14 quantum particles joined as two 5-cliques linked through 4 particles: bounds from springs

14 distinguishable particles of mass 1 move in the two-dimensional continuum at zero total momentum. They are bonded along 1–2, 1–3, 1–4, 1–5, 2–3, 2–4, 2–5, 3–4, 3–5, 4–5, 5–6, 6–7, 7–8, 8–9, 9–10, 10–11, 10–12, 10–13, 10–14, 11–12, 11–13, 11–14, 12–13, 12–14, 13–14, and H = Σpᵢ²/2mᵢ + Σ_bonds v(r), with ħ = 1. Bound the ground-state energy E for v = −1/√r and v = r⁶.

Bounds are rounded outwards (lower ones down, upper ones up), and the constants in their formulas in the safe direction. Percentages come from the printed numbers.

If the kinetic energy is at least Σap², with each p conjugate to its bond, then E is at least the sum of the lowest levels e(a) of ap² + v. The naive split divides each particle's 1/2m equally among its bonds. Any springs kr²/2 on the bonds give a split that wastes nothing: if their ground state has ⟨r²⟩ = D on a bond, then a = kD²/2 and p = Σₗ⟨rₗ·r⟩pₗ/⟨r²⟩ (optimized Hall–Post). In the tables D, a and e are rounded down in turn, and sums count each bond of a row. For k = 1 the normal modes' z = ω² solve (z − 5)⁶(z³ − 9z² + 19z − 7)(z⁴ − 11z³ + 35z² − 31z + 2) = 0, and are 0.0699, 0.466, 1.34, 2.48, 3.54, 5, 5, 5, 5, 5, 5, 6.05, 6.06, so Σω = ΣD ≈ 23.90.
bonds | naive a | D | a
1–2, 1–3, 1–4, 2–3, 2–4, 3–4, 11–12, 11–13, 11–14, 12–13, 12–14, 13–14 | 1/8 + 1/8 = 1/4 | 0.89442 | 0.39999
1–5, 2–5, 3–5, 4–5, 10–11, 10–12, 10–13, 10–14 | 1/8 + 1/10 = 9/40 | 0.87266 | 0.38076
5–6, 9–10 | 1/10 + 1/4 = 7/20 | 1.19020 | 0.70828
6–7, 8–9 | 1/4 + 1/4 = 1/2 | 1.26543 | 0.80065
7–8 | 1/4 + 1/4 = 1/2 | 1.27075 | 0.80740

For v = −1/√r, scaling gives e(a) ≥ −0.645655/a^(1/3). The best springs obey k ∝ 1/D^(5/4), solved by iteration (0.2 s) and rounded.
bond | naive e | e at k = 1 | tuned k | D | a | e
1–2 (×12) | −1.025 | −0.8763 | 0.98 | 0.90166 | 0.39836 | −0.8775
1–5 (×8) | −1.062 | −0.8909 | 1 | 0.88603 | 0.39252 | −0.8819
5–6 (×2) | −0.917 | −0.7244 | 0.41 | 1.80365 | 0.66689 | −0.7391
6–7 (×2) | −0.814 | −0.6954 | 0.32 | 2.21105 | 0.78219 | −0.7008
7–8 | −0.814 | −0.6934 | 0.31 | 2.26889 | 0.79791 | −0.6962
Summing over bonds gives E ≥ −25.072 (naive), −21.1758 (k = 1) and −21.1612 (tuned k). Parabolas α + 0.235 kr²/2 that touch v lie above it, so envelope theory gives Σα + Σω ≤ −25.804 + 21.290 × √0.235, and E ≤ −15.483. A Gaussian with variances sD has ⟨H⟩ ≤ 5.3224/s − 25.494/s^(1/4), so E ≤ −20.304 at s = 0.786. Write it as exp(−ρ²/4s). Any function of this hyperradius ρ sees at most −0.81884∇² − 56.866/√ρ in 26 dimensions, the operator that reproduces those terms, so E ≤ −20.381.
Thus −21.1612 ≤ E ≤ −20.381. Relative to the best upper bound, the three splits fall short by 23%, 3.9% and 3.8%, and the envelope misses by 24%. Tuning the springs closes 2% of the gap left at k = 1.

For v = r⁶, scaling gives e(a) ≥ 2.60938 a^(3/4). The best springs obey k ∝ D², solved by iteration (0.2 s) and rounded.
bond | naive e | e at k = 1 | tuned k | D | a | e
1–2 (×12) | 0.922 | 1.3124 | 0.71 | 1.06600 | 0.40340 | 1.3208
1–5 (×8) | 0.852 | 1.2648 | 0.68 | 1.04437 | 0.37084 | 1.2400
5–6 (×2) | 1.187 | 2.0146 | 0.95 | 1.23767 | 0.72761 | 2.0557
6–7 (×2) | 1.551 | 2.2086 | 1 | 1.26945 | 0.80575 | 2.2191
7–8 | 1.551 | 2.2225 | 1 | 1.27206 | 0.80906 | 2.2259
Summing over bonds gives E ≥ 24.907 (naive), 36.5361 (k = 1) and 36.5451 (tuned k). Parabolas α + 3.1 kr²/2 that touch v lie below it, so envelope theory gives Σα + Σω ≥ −12.269 + 20.926 × √3.1, and E ≥ 24.575. A Gaussian with variances sD has ⟨H⟩ ≤ 5.2316/s + 1612.4 s³, so E ≤ 38.465 at s = 0.181. Functions of its hyperradius see at most −0.80487∇² + 0.073828 ρ⁶ in 26 dimensions, so E ≤ 38.128.
Thus 36.5451 ≤ E ≤ 38.128. Relative to the best upper bound, the three splits fall short by 35%, 4.2% and 4.2%, and the envelope misses by 36%. Tuning the springs closes under 1% of the gap left at k = 1.